Ranking six arrangements of two electrons on three charges 3/4 at R = 2 bohr

Two electrons move in the continuum around fixed charges Z = 3/4, 3/4 and 3/4. In atomic units Ĥ is the sum of h = −∇²/2 − ΣZ/r for each electron and the Coulomb energies among the electrons and among the centres. With R = 2, the shapes are:
(a) X(1), X(2) and X(3) lie on a line in that order, with spacing R (D∞h)
(b) X(1), X(2) and X(3) lie on a line in that order, with spacings R and 5R/4 (C∞v)
(c) X(1), X(2) and X(3) lie on a line in that order, with spacings R and 3R/2 (C∞v)
(d) X(1) and X(3) are each a distance R from X(2), at an angle of 90° (C2v, in the yz plane)
(e) X(1) and X(3) are each a distance R from X(2), at an angle of 120° (C2v, in the yz plane)
(f) X(1), X(2) and X(3) form an equilateral triangle of side R (D3h)
How are their lowest singlets and triplets ordered?

Bounds are rounded outwards (lower ones down, upper ones up). Widths come from the printed bounds.

Each shape's own Coulomb energy, and certified bounds on its lowest one-electron levels, are:

shape | centres' energy | lower bounds on the levels of h
(a) | 2·(9/16)/2 + (9/16)/4 = 0.703125 | 1σg −1.0136, 1σu −0.7174, 1πu −0.4622
(b) | (9/16)/2 + (9/16)/2.5 + (9/16)/4.5 ≈ 0.631 | 1σ −0.9535, 2σ −0.6945, 3σ −0.4456
(c) | (9/16)/2 + (9/16)/3 + (9/16)/5 ≈ 0.581 | 1σ −0.9118, 2σ −0.6665, 3σ −0.4538
(d) | 2·(9/16)/2 + (9/16)/2.828 ≈ 0.761 | 1a₁ −1.0763, 1b₂ −0.6901, 2a₁ −0.5809
(e) | 2·(9/16)/2 + (9/16)/3.464 ≈ 0.725 | 1a₁ −1.0385, 1b₂ −0.7088, 2a₁ −0.5282
(f) | 3·(9/16)/2 ≈ 0.844 | 1a₁′ −1.1477, 1e′ −0.6467, 1a₂″ −0.5061

The electrons' repulsion is positive, so filling those levels gives a lower bound, called bare. Bazley's bound restores part of the repulsion, by the Cauchy–Schwarz inequality 1/r₁₂ ≥ (Q r₁₂ Q)⁻¹ on a set Q of orbital pairs. Correlated Gaussians give the upper bound. If that lies below Bazley's bound ρ on the next level of the same symmetry (or a later one, if several are treated together), their residual, weighted by the inverse kinetic energy, gives a third lower bound (Temple and Lehmann). The lowest singlet has no node and so is totally symmetric, while for other spins the lower bounds are taken over every symmetry and Gaussians are tried in the likeliest. The leading configurations' weights are uncertified. Energies below include the centres' own, unrounded. Each enclosure's width is divided by the difference between the table's highest and lowest upper bounds, and braces group overlapping enclosures.

singlet | lowest found | bare | Bazley | best enclosure | width
(a) | ¹Σg⁺ (1σg)² 87% | −1.325 | −0.861 | [−0.850850296, −0.850849315] | 0.00094%
(b) | ¹Σ⁺ (1σ)² 83% | −1.276 | −0.839 | [−0.8300114, −0.8299974] | 0.013%
(c) | ¹Σ⁺ (1σ)² 75% | −1.243 | −0.817 | [−0.8084057, −0.8083881] | 0.017%
(d) | ¹A₁ (1a₁)² 91% | −1.392 | −0.900 | [−0.88650527, −0.88650212] | 0.0030%
(e) | ¹A₁ (1a₁)² 89% | −1.353 | −0.878 | [−0.86566110, −0.86565876] | 0.0022%
(f) | ¹A₁′ (1a₁′)² 92% | −1.452 | −0.928 | [−0.91267819, −0.91267744] | 0.00072%

So (f) < (d) < (e) < (a) < (b) < (c), with (f) the lowest of these by at least 0.02617217. Of 15 comparisons with the upper bounds, the bare bounds settle 0, Bazley's 15 and the best 15. Without the centres' energy the order is (f) < (d) < (e) < (a) < (b) < (c).

triplet | lowest found | bare | Bazley | best enclosure | width
(a) | ³Σu⁺ 1σg 1σu 96% | −1.028 | −0.722 | [−0.71879522, −0.71879405] | 0.00089%
(b) | ³Σ⁺ 1σ 2σ 96% | −1.017 | −0.733 | [−0.7298185, −0.7298053] | 0.010%
(c) | ³Σ⁺ 1σ 2σ 95% | −0.998 | −0.735 | [−0.7328529, −0.7328420] | 0.0083%
(d) | ³B₂ 1a₁ 1b₂ 96% | −1.006 | −0.674 | [−0.66927799, −0.66927037] | 0.0058%
(e) | ³B₂ 1a₁ 1b₂ 96% | −1.023 | −0.705 | [−0.70083159, −0.70082769] | 0.0030%
(f) | ³E′ 1a₁′ 1e′ 93% | −0.951 | −0.605 | [−0.60095171, −0.60094595] | 0.0044%

So (c) < (b) < (a) < (e) < (d) < (f), with (c) the lowest of these by at least 0.0030235. Of 15 comparisons with the upper bounds, the bare bounds settle 0, Bazley's 14 and the best 15. Without the centres' energy the order is (f) < (d) < (e) < (a) < (b) < (c).